A Delsarte–Yudin test of an eigenspace embedding of the triangular graph T(8) with all antipodes as a ground state of exp(−2r)/r on S¹⁹

N = 56 classical particles lie on the unit sphere in ℝ²⁰, and r is the chord between two. The energy E sums exp(−2r)/r over all 1540 pairs, and E₀ is its minimum. The candidate is the vertices of the triangular graph T(8), which is distance-regular with intersection array {12, 5; 1, 4}, projected on the eigenspace −2 of its adjacency matrix and normalized, together with their negatives.

Bounds are rounded outwards (lower ones down, upper ones up). Unlike other decimals, differences from a bound (also as percentages) use its printed value.

A vertex has 12, 15 others at graph distances 1, 2. The eigenvalue equation for the inner products t_i at distance i reads 12t₁ = −2, 1 + 6t₁ + 5t₂ = −2t₁, so they are −1/6, 1/15. Their squares sum to 7/5 over all vertices, which confirms the dimension 28/(7/5) = 20. The negatives repeat each count with the opposite sign.

Write exp(−2r)/r as f(t), with t = x·y = 1 − r²/2. The zonal polynomials of S¹⁹ are P₁ = t, P₂ = (20t² − 1)/19, P₃ = (22t³ − 3t)/19, P₄ = (176t⁴ − 44t² + 1)/133, … Decimals are calculated from unrounded values, and then rounded.
t | partners n | f | P₂ | P₃ | P₄
−1 | 1 | 0.009157819 | 1 | −1 | 1
−1/6 | 12 | 0.03084751 | −4/171 | 43/2052 | −1/1539
−1/15 | 15 | 0.03688207 | −41/855 | 653/64125 | 5843/961875
1/15 | 15 | 0.04761548 | −41/855 | −653/64125 | 5843/961875
1/6 | 12 | 0.05857767 | −4/171 | −43/2052 | −1/1539
So E/N = ½ Σ n f = 1.174862. The candidate's structure factors S_k = 1 + Σ n P_k are S₁ = 0, S₂ = 0, S₃ = 0, S₄ = 46312/21375, so it's a 3-design. Any configuration's S_k are sums of squares, and for h = Σ c_k P_k,
2E/N = 56c₀ − h(1) + Σ n (f − h) + Σ_(k≥1) c_k S_k.
A bound needs h ≤ f and c₁, c₂, … ≥ 0.

In an ideal 3-design, the 55 partners would have Σt = −1, Σt² = 9/5, Σt³ = −1. Gauss quadrature puts them at the roots of 175t² + 95t − 4, that is at −0.5821, 0.0393, with weights 5.08, 49.92. Let h touch f nearby. The divided differences of f at −7/12, −7/12, 1/15, 1/15 are
order 0: 0.01599681, 0.01599681, 0.04761548, 0.04761548
order 1: 0.02303049, 0.04864411, 0.09521022
order 2: 0.03940556, 0.07164017
order 3: 0.04959171
Newton's products expand as
t + 7/12 = 7/12 + P₁
(t + 7/12)² = 281/720 + (7/6) P₁ + (19/20) P₂
(t + 7/12)²(t − 1/15) = 349/10800 + (351/880) P₁ + (209/200) P₂ + (19/22) P₃
So h = 0.04641293 + 0.08878398 P₁ + 0.08925862 P₂ + 0.0428292 P₃. The slack f − h = (t + 7/12)²(t − 1/15)² f⁽⁴⁾(ξ)/24 is nonnegative, like every derivative of f. Hence E₀/N ≥ (56c₀ − h(1))/2 ≈ (56 × 0.04641293 − 0.2672847)/2, and
1.16591 ≤ E₀/N ≤ 1.17487.

These bounds differ by 0.00896, which is 6.3% of the 0.142 saved over random positions. Of the slack, 28.5% comes from t = −1, 28.3% from t = −1/6, 19.5% from t = −1/15 and 23.7% from t = 1/6. The candidate is not a ground state: numerical descent reaches a verified E/N ≤ 1.17316, which is below the candidate's E/N by 0.00170, or 19% of the gap. So 1.16591 ≤ E₀/N ≤ 1.17316.

Lower degrees give 1.110 (degree 1, contacts at −0.018) and 1.152 (degree 2, contacts at −1, 0.015).